The best shape of cluster for the attractive Hubbard model on the maple-leaf lattice at n = 1

Spin-½ electrons move on an infinite two-dimensional lattice with sites A, B, C, D, E and F in each cell. Each cell's bonds, with the far end's cell offset in brackets, are of three types:
  α: A–B, A–F, B–C, C–D, D–E, E–F
  β: A–D(1,0), B–E(0,1), F–C(1,−1)
  γ: A–E(1,0), B–D(1,0), B–F(0,1), C–E(0,1), A–C(1,−1), F–D(1,−1)
Each site has five bonds.

  H = −Σ_bonds t T_ij + Σ_sites U d_i,

with T_ij = Σ_σ (c†_iσ c_jσ + h.c.), n_i = n_i↑ + n_i↓ and d_i = n_i↑ n_i↓. Here t = 1 and U = −6. There is n = 1 electron per site, and e is the ground-state energy per site.

Which of these clusters of four sites gives the highest lower bound on e? Sites are named by position, so B10 is site B of cell (1,0).
  (a) A00 B00 E01 E10
  (b) A00 F00 F01 D10
  (c) A00 B00 F01 C10
  (d) A00 B00 C00 E01
  (e) A00 B00 C00 D10
  (f) A00 B00 E01 F01
  (g) A01 B01 C10 D11
  (h) A00 B00 D10 E10
  (i) A00 B00 F01 D10

Bounds are rounded outwards (lower ones down, upper ones up). Gaps come from the printed numbers.

Averaging a ground state over the lattice's symmetries keeps its energy and gives equivalent terms equal means. All sites are equivalent. So if a cluster operator h has the same total coefficient, for each type of term, as one cell of H − μ Σ n_i, then 6e − 6μ = ⟨h⟩, which is at least the lowest level λ of h over all sectors of particle number and Sᶻ. Each bound has its own best μ, and a cluster's means refer to a mixture of the lowest states of h with the right density. A cell has six α bonds, three β bonds and six γ bonds, so with the sites numbered as listed, equal weights are:
cluster | bonds | shape | weight of a bond (α, β, γ) | of a site
(a) | α 12, β 23, γ 14 | path | 6, 3, 6 | 3/2
(b) | α 12, β 14, γ 34 | path | 6, 3, 6 | 3/2
(c) | α 12, β 34, γ 23 | path | 6, 3, 6 | 3/2
(d) | α 12 23, β 24, γ 34 | triangle, one dangling site | 3, 3, 6 | 3/2
(e) | α 12 23, β 14, γ 24 | triangle, one dangling site | 3, 3, 6 | 3/2
(f) | α 12 34, β 23, γ 24 | triangle, one dangling site | 3, 3, 6 | 3/2
(g) | α 12, β 14, γ 13 24 | triangle, one dangling site | 6, 3, 3 | 3/2
(h) | α 12 34, β 13, γ 14 23 | two triangles | 3, 3, 3 | 3/2
(i) | α 12, β 14, γ 23 24 34 | two triangles | 6, 3, 2 | 3/2

Upper bounds come from trial states. Uncorrelated sites, filled at random so as to minimize just the on-site terms, have energy −3. A BCS state (on-site pair amplitudes up to 0.40) gives e ≤ −3.7198. Separate strips holding 13/15 of the bonds, in matrix-product states of bond dimension 120, give e ≤ −3.6842. A gap is the distance from a lower bound to −3.7198, relative to the energy −3 + 3.7198 = 0.7198 gained over the uncorrelated sites.

Each bound is at its best μ. N lists the particle numbers in one optimal mixture, with uncertified probabilities.
cluster | equal weights | optimized weights | gap | N | seconds
(a) | −5.4244 | −5.3514 | 227% | 4 | 0.1
(b) | −5.8793 | −5.8753 | 299% | 4 | <0.1
(c) | −5.4244 | −5.3514 | 227% | 4 | <0.1
(d) | −5.2157 | −4.7058 | 137% | 3 (0.06), 4 (0.88), 5 (0.06) | 0.1
(e) | −5.0683 | −4.5861 | 120% | 3 (0.054), 4 (0.892), 5 (0.054) | 0.1
(f) | −5.0683 | −4.6781 | 133% | 3 (0.01), 4 (0.98), 5 (0.01) | 0.1
(g) | −5.0683 | −4.6781 | 133% | 3 (0.01), 4 (0.98), 5 (0.01) | 0.2
(h) | −4.5537 | −4.3587 | 89% | 4 | <0.1
(i) | −4.8935 | −4.4687 | 104% | 3 (0.033), 4 (0.933), 5 (0.034) | 0.1

Cluster (h) is best either way. Here a cluster with more bonds always gives the better optimized bound. Reweighting helps (d) most, by 0.5099.

The weights of (b), at μ = −0.65, round to
  h = −6 T_12 − 3 T_14 − 6 T_34 − 14.1 d_1 − 3.9 d_2 − 3.9 d_3 − 14.1 d_4 + 3.53 n_1 − 1.58 n_2 − 1.57 n_3 + 3.52 n_4.
With 0, 1, 2, … electrons the lowest levels are about 0.00, −6.62, −16.83, −22.73, −31.351, −29.78, −30.93, −27.77, −28.20. The proved minimum gives e ≥ [−31.3515 − 0.65 × 6]/6 ≥ −5.8753.

The weights of (i), at μ = −2.08, round to
  h = −6 T_12 − 3 T_14 − 2.31 T_23 − 2.94 T_24 − 0.75 T_34 − 15.1 d_1 − 22.12 d_2 + 0.74 d_3 + 0.48 d_4 + 5.97 n_1 + 8.68 n_2 − 0.34 n_3 − 1.83 n_4.
The levels are about 0.00, −5.24, −14.00, −14.332, −14.334, −14.335, −14.09, −12.11, −11.04. The proved minimum gives e ≥ [−14.3354 − 2.08 × 6]/6 ≥ −4.4693. A separate certificate, not shown, has less rounded coefficients, and its own minimum over all particle numbers gives −4.4687.

For (h), at μ = −2.38, h is the sum over rows of the coefficient times the average of the operators.
operators | equal share | mean at equal shares (uncertified) | optimized coefficient, rounded
d_i, total −36:
  d_1, d_3 | 1/2 | 0.13 | −30.89
  d_2, d_4 | 1/2 | 0.62 | −5.11
n_i, total 14.28:
  n_1, n_3 | 1/2 | 0.54 | 12.16
  n_2, n_4 | 1/2 | 1.46 | 2.12
The terms that leave no choice add −6(T_12 + T_34)/2 − 3 T_13 − 6(T_14 + T_23)/2.
The levels are about 0.00, −4.01, −11.58, −10.96, −11.872, −10.84, −11.54, −8.61, −7.44. The proved minimum gives e ≥ [−11.8720 − 2.38 × 6]/6 ≥ −4.3587. Equal weights let ⟨n_2⟩ exceed ⟨n_1⟩ by 0.92, and the optimum brings both to about 1.00.

The gap 0.6389 of (h) splits among the terms of H by the difference of their uncertified means:
term | coefficient per site | mean in the bound | in the best trial state | part of the gap
T_ij on α bonds | −1 | 0.8414 | 0.5227 | 0.319
T_ij on β bonds | −0.5 | 0.5968 | 0.5170 | 0.040
T_ij on γ bonds | −1 | 0.8414 | 0.4850 | 0.356
d_i | −6 | 0.3962 | 0.4089 | −0.076

Two shapes can share H, each adding its own λ. Pairing (h) with (i) gives −4.3583, and pairing it with (a), (b), (c), (d), (e), (f) or (g) gains nothing at this precision.

Result: −4.3583 ≤ e ≤ −3.7198, a gap of 89%. The lower bound comes from pairing (h) with (i), by a separate certificate that is not shown.

With U tripled, the optimized bounds become (a) −10.1161, (b) −10.5663, (c) −10.1161, (d) −9.8274, (e) −9.7339, (f) −9.7504, (g) −9.7504, (h) −9.6526 and (i) −9.7032, so the lead is unchanged.